Ising model on the ruby lattice: how to share the energy among clusters

The infinite ruby lattice has sites (−1,−1), (2,−1), (1,1), (3,1), (−1,2), (1,3), repeated with periods (5,0) and (0,5), with metric R² = x² + xy + y². Each site has a spin σ = ±1, and H = Σ J σᵢσⱼ, counting each pair once, with couplings labelled by symmetry class.

class | R² | example | pairs per site
1 | 3 | (2,−1) to (1,1) | 1
2 | 4 | (1,1) to (3,1) | 1
3 | 7 | (4,−1) to (1,1) | 1

Bound the ground-state energy per site, E₀, for (J₁, J₂, J₃) = (−4, 3, 2), (8, 5, 3) and (4, 1, 1).

With spatial averages C = ⟨σᵢσⱼ⟩, the energy per site is E = J₁C₁ + J₂C₂ + J₃C₃. If a cluster's energy ε averages to E over its symmetry images, then E₀ ≥ min ε. Equal shares divide each coefficient by the number of such terms in the cluster. Optimized shares, from a linear program, move weight between terms that are congruent under the lattice's symmetries. Consistent marginals also allow differences of congruent products that are not in H, which average to zero too. Every bound is checked exactly on all states. The clusters need not be nested, and a site's letter also stands for its value.

sites | cluster | terms in C₁, C₂, C₃ | states up to symmetry
4 | a (2,−1), b (4,−1), c (1,1), d (3,1) | 2, 2, 2 | 7
6 | a (1,1), b (3,1), c (4,2), d (1,3), e (2,4), f (4,4) | 2, 6, 2 | 24
7 | a (2,−1), b (4,−1), c (1,1), d (3,1), e (−1,2), f (1,3), g (−1,4) | 4, 5, 4 | 72
9 | a (2,−1), b (4,−1), c (1,1), d (3,1), e (−1,2), f (4,2), g (1,3), k (−1,4), l (2,4) | 6, 6, 6 | 104
12 | a (4,−3), b (2,−1), c (4,−1), d (1,1), e (3,1), f (−1,2), g (4,2), k (1,3), l (−3,4), m (−1,4), o (2,4), p (4,4) | 6, 12, 6 | 752

The 6-site cluster can be checked by hand. The table below lists its states up to symmetry and a flip of all spins, with their sums of the terms in C₁, C₂, C₃, and their energies.
For (−4, 3, 2), equal shares for (C₁, C₂, C₃) are (−2, 1/2, 1), which gives ε₁ ≥ −7. Adding (1/3)(ab + ad + cf + ef) − (2/3)(bd + ce), which averages to 0, gives ε₁′ ≥ −17/3.
For (8, 5, 3), equal shares are (4, 5/6, 3/2), which gives ε₂ ≥ −38/3. Adding −(1/2)(ab + ad + cf + ef) + (bd + ce), which averages to 0, gives ε₂′ ≥ −26/3.
For (4, 1, 1), equal shares are (2, 1/6, 1/2), which gives ε₃ ≥ −16/3. Adding −(1/6)(ab + ad + cf + ef) + (1/3)(bd + ce), which averages to 0, gives ε₃′ ≥ −4.

abcdef | sums of its terms | 2ε₁ | 3ε₁′ | 6ε₂ | 3ε₂′ | 6ε₃ | ε₃′
++++++ | 2, 6, 2 | 2 | 3 | 96 | 48 | 36 | 6
+++++− | 2, 2, 2 | −2 | −7 | 76 | 44 | 32 | 6
++++−+ | 0, 2, 0 | 2 | 5 | 10 | 2 | 2 | 0
++++−− | 0, 2, 0 | 2 | 5 | 10 | 2 | 2 | 0
+++−+− | 0, −2, 0 | −2 | −5 | −10 | −2 | −2 | 0
+++−−+ | 2, −2, −2 | −14 | −17 | 20 | 4 | 16 | 2
+++−−− | 2, −2, −2 | −14 | −17 | 20 | 4 | 16 | 2
++−+−+ | −2, 2, −2 | 6 | 5 | −56 | −22 | −28 | −4
++−+−− | −2, 6, −2 | 10 | 15 | −36 | −18 | −24 | −4
++−−++ | −2, −2, 2 | 10 | 19 | −40 | −26 | −20 | −4
++−−+− | −2, −2, 2 | 10 | 19 | −40 | −26 | −20 | −4
++−−−+ | 0, −2, 0 | −2 | −5 | −10 | −2 | −2 | 0
+−+−+− | −2, −2, −2 | 2 | −5 | −76 | −26 | −32 | −4
+−−−−+ | 2, −2, 2 | −6 | −17 | 56 | 40 | 28 | 6

For (−4, 3, 2), take σ = −1 only where y ≡ 1, 2, 8, 9 mod 10 (12-site cell). Its moments (C₁, C₂, C₃) are (1, −1/3, −1/3), so E₀ ≤ −17/3. The table gives a lowest state of each cluster under equal shares, and its lower bounds. Gaps, in brackets, are relative to the ordering energy (a uniformly random configuration’s energy minus this one’s), 17/3. Consistent marginals gain nothing over optimized shares on these clusters. An entry “same” repeats the bound to its left.

sites | lowest state | equal | optimized
4 | +−+− | −9 (59%) | same
6 | +++−−+ | −7 (24%) | −17/3
7 | +−+−+−− | −39/5 (38%) | −17/3
9 | +−++++−−− | −6 (5.9%) | −17/3
12 | ++−+−+−+−+++ | −17/3 | same

So E₀ = −17/3. On 6 sites equal shares pick +++−−+, which, averaged over the cluster's symmetries, gives ⟨bd⟩ = −1 but ⟨ab⟩ = 0, although these are congruent.

For (8, 5, 3), take σ = −1 only where y ≡ 1, 4, 7, 8 mod 10 (12-site cell). Its moments are (−1, −1/3, 1/3), so E₀ ≤ −26/3. Gaps, in brackets, are relative to the ordering energy, 26/3. Consistent marginals gain nothing over optimized shares on these clusters.

sites | lowest state | equal | optimized
4 | +−−+ | −10 (15%) | same
6 | +−+−+− | −38/3 (46%) | −26/3
7 | ++−−++− | −9 (3.8%) | −26/3
9 | ++−−+++−− | −26/3 | same
12 | +−−++−−++−−+ | −11 (27%) | −26/3

So E₀ = −26/3.

For (4, 1, 1), take σ = −1 only where x ≡ 1, 3 mod 5 (6-site cell). Its moments are (−1, 1, −1), so E₀ ≤ −4. Gaps, in brackets, are relative to the ordering energy, 4. Consistent marginals gain nothing over optimized shares on these clusters.

sites | lowest state | equal | optimized
4 | ++−− | −4 | same
6 | +−+−+− | −16/3 (33%) | −4
7 | ++−−++− | −21/5 (5.0%) | −4
9 | ++−−+++−− | −4 | same
12 | +−−++−−++−−+ | −5 (25%) | −4

So E₀ = −4.

The linear programs for the two largest clusters took 0.05 s on 9 sites and 0.2 s on 12 sites.